The order of the levels of a one-electron model of U¹⁴⁺

In the continuum in three dimensions, H = −½∇² + V(r) in atomic units, with V(r) = −(15 + 77/(1 + 5.1(e^(1.4r) − 1)))/r. The parameters are round model values. A level's label starts with its number of radial nodes plus ℓ + 1. In what order do the bound levels come, as 78 spin-½ particles fill them, and how short a proof does each step have?

Bounds are rounded outwards (lower ones down, upper ones up), and each staircase's heights away from the curve that it bounds, sometimes with an extra margin. Gaps between levels come from the printed numbers.

At a fixed energy ε, w = √r times the radial function obeys w″ = Qw in the variable ln r, with Q = (ℓ + ½)² + 2r²(V − ε). By Sturm's theorem its zeros count the sector's levels below ε, and raising Q can only remove zeros. So a staircase above Q can prove that one level is below ε, and a staircase below Q that the next is above. The table lists consecutive levels from a validated integration, leaving out the deepest, with the running number of states. It then gives the gap to the next level, between the middles of their intervals and relative to the lower one's binding energy, a separating ε, and the fewest steps found for the two staircases, with at most 60 each and round radii.

level | E between | states | gap | ε | steps
4s | −62.65 and −62.64 | 30 | 7.4% | – | none found
4p | −58.04 and −58.03 | 36 | 15% | −52 | 46 + 53
4d | −49.32 and −49.31 | 46 | 24% | −43 | 23 + 8
4f | −37.62 and −37.61 | 60 | 35% | −34 | 17 + 20
5s | −24.50 and −24.49 | 62 | 8.4% | – | none found
5p | −22.45 and −22.44 | 68 | 17% | – | none found
5d | −18.70 and −18.69 | 78 | 25% | −16 | 24 + 15
5f | −13.98 and −13.97 | 92 | 19% | −13 | 33 + 51
6s | −11.376 and −11.375 | 94 | 8.1% | – | none found
6p | −10.460 and −10.459 | 100 | – | – | –
In this model the 78 particles close the 5d shell, at least 4.71 below 5f.

Two of these pairs of staircases are written out below. On a step of height ±k², let a be k times its length in ln r. Then y = w′/w becomes k(y + k tanh a)/(k + y tanh a) for +k², and k(y − k tan a)/(k + y tan a) for −k². A finite first step starts w at y = k, and the last step adds a zero if it's entered with y < −k. A wall is an infinitely high step, which starts w at zero or ends the count. Each row gives the radius where a step ends, its height (proved in interval arithmetic), a, the new y and the zeros so far. The proof itself uses unrounded a and y.

For 4d < −43, Q = 6.25 − 30r + 86r² − 1540r/(51e^(1.4r) − 41), and a staircase above Q must give at least two zeros:
r | height | a | y | zeros
0.0225 | 6.26 | – | 2.502 | 0
0.034 | 2.64 | 0.6708 | 1.816 | 0
0.043 | 1.14 | 0.2507 | 1.466 | 0
0.051 | 0.09 | 0.05119 | 1.185 | 0
0.058 | −0.75 | 0.1114 | 0.9438 | 0
0.065 | −1.44 | 0.1367 | 0.7026 | 0
0.073 | −2.07 | 0.1670 | 0.4251 | 0
0.082 | −2.74 | 0.1924 | 0.09767 | 0
0.092 | −3.42 | 0.2128 | −0.2985 | 0
0.105 | −4.11 | 0.2680 | −0.8912 | 0
0.12 | −4.89 | 0.2953 | −1.782 | 0
0.19 | −5.67 | 1.094 | 14.22 | 1
0.29 | −7.78 | 1.179 | 0.5584 | 1
0.33 | −7 | 0.3419 | −0.3563 | 1
0.36 | −6.17 | 0.2161 | −0.9310 | 1
0.39 | −5.13 | 0.1813 | −1.456 | 1
0.43 | −3.45 | 0.1814 | −2.098 | 1
0.47 | −1.44 | 0.1067 | −2.740 | 1
0.52 | 1.52 | 0.1246 | −3.571 | 1
0.58 | 5.69 | 0.2605 | −4.789 | 1
0.68 | 14.13 | 0.5979 | −8.741 | 1
0.98 | 50.02 | 2.585 | 7.878 | 2
∞ | wall | – | – | 2

For 4f > −43, Q = 12.25 − 30r + 86r² − 1540r/(51e^(1.4r) − 41), and a staircase below Q must give no zeros:
r | height | a | y | zeros
0.084 | 2.43 | – | 1.559 | 0
0.115 | 0.57 | 0.2372 | 1.171 | 0
0.14 | −0.52 | 0.1418 | 0.8673 | 0
0.17 | −1.41 | 0.2305 | 0.5024 | 0
0.35 | −2.17 | 1.064 | −1.332 | 0
0.43 | −0.48 | 0.1426 | −1.977 | 0
0.56 | 2.54 | 0.4210 | −2.651 | 0
∞ | 10.22 | – | k ≈ 3.197 | 0

For 5d < −16, Q = 6.25 − 30r + 32r² − 1540r/(51e^(1.4r) − 41), and a staircase above Q must give at least three zeros:
r | height | a | y | zeros
0.022 | 6.3 | – | 2.510 | 0
0.034 | 2.7 | 0.7153 | 1.816 | 0
0.044 | 1.1 | 0.2704 | 1.436 | 0
0.053 | −0.1 | 0.05885 | 1.118 | 0
0.063 | −1.1 | 0.1813 | 0.7747 | 0
0.072 | −2.1 | 0.1935 | 0.4442 | 0
0.08 | −2.9 | 0.1794 | 0.1292 | 0
0.089 | −3.6 | 0.2023 | −0.2563 | 0
0.1 | −4.3 | 0.2416 | −0.7915 | 0
0.115 | −5.1 | 0.3156 | −1.727 | 0
0.195 | −6.1 | 1.304 | 6.904 | 1
0.245 | −9.9 | 0.7182 | 1.424 | 1
0.29 | −11.4 | 0.5693 | −0.5803 | 1
0.59 | −12.3 | 2.491 | 1.856 | 2
0.65 | −11.4 | 0.3270 | 0.5990 | 2
0.71 | −10.2 | 0.2820 | −0.3095 | 2
0.78 | −8.5 | 0.2741 | −1.164 | 2
0.85 | −6.4 | 0.2174 | −1.918 | 2
0.92 | −4.1 | 0.1602 | −2.651 | 2
1 | −1 | 0.08338 | −3.513 | 2
1.1 | 3.4 | 0.1757 | −4.775 | 2
1.3 | 14.1 | 0.6273 | −9.175 | 2
1.85 | 55.9 | 2.638 | 8.266 | 3
∞ | wall | – | – | 3

For 5f > −16, Q = 12.25 − 30r + 32r² − 1540r/(51e^(1.4r) − 41), and a staircase below Q must give at most one zero:
r | height | a | y | zeros
0.076 | 2.71 | – | 1.646 | 0
0.1 | 0.85 | 0.2530 | 1.300 | 0
0.12 | −0.45 | 0.1223 | 0.9831 | 0
0.14 | −1.57 | 0.1932 | 0.6398 | 0
0.16 | −2.54 | 0.2128 | 0.2719 | 0
0.185 | −3.57 | 0.2743 | −0.2497 | 0
0.215 | −4.59 | 0.3220 | −1.003 | 0
0.26 | −5.75 | 0.4557 | −2.741 | 0
0.59 | −7.45 | 2.237 | 0.3222 | 1
0.68 | −6.35 | 0.3578 | −0.5916 | 1
0.77 | −4.85 | 0.2737 | −1.309 | 1
0.87 | −2.77 | 0.2032 | −1.971 | 1
1 | 0.17 | 0.05742 | −2.683 | 1
1.2 | 4.96 | 0.4060 | −3.405 | 1
∞ | 14.38 | – | k ≈ 3.792 | 1